Ground-state phase diagram of the hard-core lattice gas on the square lattice

The infinite square lattice consists of the integer points (x, y), with metric R² = x² + y². Each site has an occupation n = 0 or 1, and H = Σ V nᵢnⱼ − Σ μ nᵢ, counting each pair once, with couplings labelled by symmetry class. No two particles may form a pair of class 1 or 2.

class | R² | example | pairs per site
1 | 1 | (0,0) to (1,0) | 2
2 | 2 | (0,0) to (1,1) | 2
3 | 4 | (0,0) to (2,0) | 2
4 | 5 | (0,0) to (2,1) | 4
6 | 9 | (0,0) to (3,0) | 2

Bound the ground-state energy per site, E₀, for all real V₃, V₄, V₆ and μ.

With spatial averages θ = ⟨n⟩ and P = ⟨nᵢnⱼ⟩, the energy per site is E = −μθ + 2V₃P₃ + 4V₄P₄ + 2V₆P₆. An inequality that holds in every state of a small cluster can be averaged over all the cluster's symmetry images. That makes it a linear constraint on these moments in any configuration, periodic or not. Below, a, b, c, … are the values on a cluster's sites, in order, and brackets give the classes of their pairs.

On the 4-site cluster a (−2,0), b (0,0), c (1,0), d (0,1) [bc, bd, cd excluded; ab in class 3; ad in 4; ac in 6], the integer N = b+c+d−a has ⟨N⟩ = 2θ and ⟨N²⟩ = 4θ − 2P₃ − 2P₄ − 2P₆, so N(N−1) ≥ 0 gives L₁ = θ − P₃ − P₄ − P₆ ≥ 0.
On the 5-site cluster a (0,−1), b (−2,0), c (0,0), d (1,0), e (0,1) [ac, ad, cd, ce, de excluded; ae, bc in 3; ab, be in 4; bd in 6], N = a−b+c+d+e has ⟨N⟩ = 3θ and ⟨N²⟩ = 5θ − 4P₄ − 2P₆, so N(N−1) ≥ 0 gives L₂ = θ − 2P₄ − P₆ ≥ 0.
On a (0,−1), b (1,−1), c (−1,0), d (0,0), e (1,0), f (2,0), g (0,1), k (1,1), add these lines, whose means follow the arrows:
  −(a + b + d + e + g + k) → −6θ
  ag + bk → 2P₃
  ak + bg → 2P₄
  −cf → −P₆
Over 22 allowed states the least sum is −1, so L₃ = 1 − 6θ + 2P₃ + 2P₄ − P₆ ≥ 0.
On a (0,−1), b (1,−1), c (−1,0), d (0,0), e (1,0), f (2,0), g (0,1), k (1,1) [ab, ac, ad, ae, bd, be, bf, cd, cg, de, dg, dk, ef, eg, ek, fk, gk excluded; ag, bk, ce, df in 3; af, ak, bc, bg, ck, fg in 4; cf in 6], N = a+b+c+d+e+f+g+k has ⟨N⟩ = 8θ and ⟨N²⟩ = 8θ + 8P₃ + 12P₄ + 2P₆, so (N−1)(N−2) ≥ 0 gives L₄ = 1 − 8θ + 4P₃ + 6P₄ + P₆ ≥ 0.
On a (−1,0), b (0,0), c (1,0), d (2,0), e (−1,1), f (0,1), g (1,1), k (2,1), l (0,2), m (1,2), add:
  −(b + c + e + f + g + k + l + m) → −8θ
  bl + cm + eg + fk → 4P₃
  al + bk + bm + ce + cl + dm + em + kl → 8P₄
  ek − ad → 0, in class 6
Over 43 allowed states the least sum is −1, so L₅ = 1 − 8θ + 4P₃ + 8P₄ ≥ 0.
On a (0,−1), b (1,−1), c (−1,0), d (0,0), e (1,0), f (2,0), g (−1,1), k (0,1), l (1,1), m (2,1), o (0,2), p (1,2), add:
  −(d + e + k + l) → −4θ
  −(ao + bp + cf + gm) → −4P₆
Over 79 allowed states the least sum is −1, so L₆ = 1 − 4θ − 4P₆ ≥ 0.
On a (−1,0), b (0,0), c (1,0), d (2,0), e (−1,1), f (0,1), g (1,1), k (2,1), l (−1,2), m (0,2), o (1,2), p (2,2), add:
  −2(b + c + e + f + g + k + m + o) → −16θ
  2(bm + co + eg + fk) + al + dp → 10P₃
  2(am + bk + bl + bo + ce + cm + cp + do + eo + km) → 20P₄
  2ek − 2(ad + lp) → −2P₆
Over 93 allowed states the least sum is −2, so L₇ = 1 − 8θ + 5P₃ + 10P₄ − P₆ ≥ 0.
On a (0,−1), b (1,−1), c (2,−1), d (−1,0), e (0,0), f (1,0), g (2,0), k (3,0), l (−1,1), m (0,1), o (1,1), p (2,1), r (3,1), s (0,2), t (1,2), u (2,2), v (1,3), add:
  −o → −θ
  su − (eg + ft + mp) → −2P₃
  −(ep + fs + fu + gm) → −4P₄
  −(as + bt + cu + dg + ek + fv + lp + mr) → −8P₆
Over 416 allowed states the least sum is −1, so L₈ = 1 − θ − 2P₃ − 4P₄ − 8P₆ ≥ 0.

These, with the obvious P₃ ≥ 0, P₄ ≥ 0 and P₆ ≥ 0, enclose a polytope with 8 vertices. As E is linear, its least value at a vertex bounds E₀ from below.

vertex | k with Lₖ = 0 | θ | P₃ | P₄ | P₆ | E
I | 1, 2 | 0 | 0 | 0 | 0 | 0
II | 1, 3, 4, 5, 6 | 1/4 | 1/4 | 0 | 0 | (2V₃ − μ)/4
III | 1, 2, 3, 6, 8 | 1/4 | 1/8 | 1/8 | 0 | (V₃ + 2V₄ − μ)/4
IV | 2, 3, 4 | 1/5 | 0 | 1/10 | 0 | (2V₄ − μ)/5
V | 1, 5, 6, 7, 8 | 1/6 | 1/12 | 0 | 1/12 | (V₃ + V₆ − μ)/6
VI | 2, 3, 4, 5, 6, 7, 8 | 1/6 | 0 | 1/24 | 1/12 | (V₄ + V₆ − μ)/6
VII | 4, 5, 7 | 1/8 | 0 | 0 | 0 | −μ/8
VIII | 1, 2, 7, 8 | 1/9 | 0 | 0 | 1/9 | (2V₆ − μ)/9

Periodic structures realize these:
I: the empty lattice.
II: particles only at (0,0), with periods (2,0), (0,2) (4-site 2×2 cell).
III: particles only where 2x + y ≡ 0 mod 4 (4-site cell).
IV: particles only where 2x − y ≡ 0 mod 5 (5-site √5×√5 cell).
V: particles only where 3x + 2y ≡ 0 mod 6 (6-site cell).
VI: particles only where 2x − y ≡ 0 mod 6 (6-site cell).
VII: particles only at (0,0), with periods (2,2), (2,−2) (8-site 2√2×2√2 cell).
VIII: particles only at (0,0), with periods (3,0), (0,3) (9-site 3×3 cell).

As all 8 are realized, the bound is always exact. A realized vertex is a ground state wherever no adjacent vertex (in brackets) is lower, for example:
VI: 6V₃ ≥ 2V₄ + 2V₆ + μ (II), 3V₃ + 4V₄ ≥ 2V₆ + μ (III), 7V₄ ≥ 5V₆ + μ (IV), V₃ ≥ V₄ (V), μ ≥ 4V₄ + 4V₆ (VII), V₆ + μ ≥ 3V₄ (VIII).
VII: μ ≥ 0 (I), 4V₃ ≥ μ (II), 16V₄ ≥ 3μ (IV), 4V₃ + 4V₆ ≥ μ (V), 4V₄ + 4V₆ ≥ μ (VI), 16V₆ + μ ≥ 0 (VIII).
VIII: μ ≥ 2V₆ (I), 9V₃ + 18V₄ ≥ 8V₆ + 5μ (III), 3V₃ ≥ V₆ + μ (V), 3V₄ ≥ V₆ + μ (VI), 16V₆ + μ ≤ 0 (VII).

The last table starts from the box in which each moment has its own range, and admits the Lₖ by cluster size. It counts the region's vertices and those that a structure realizes. The searches whose results were kept took 0.4 s, with candidate clusters and inequalities already listed.

inequalities | vertices | realized | relative volume
none | 16 | 1 | 28800
up to 4 sites | 5 | 1 | 1200
up to 5 sites | 6 | 1 | 899
up to 8 sites | 6 | 5 | 1.07
up to 10 sites | 8 | 6 | 1.04
up to 12 sites | 9 | 8 | 1.01
up to 17 sites | 8 | 8 | 1.00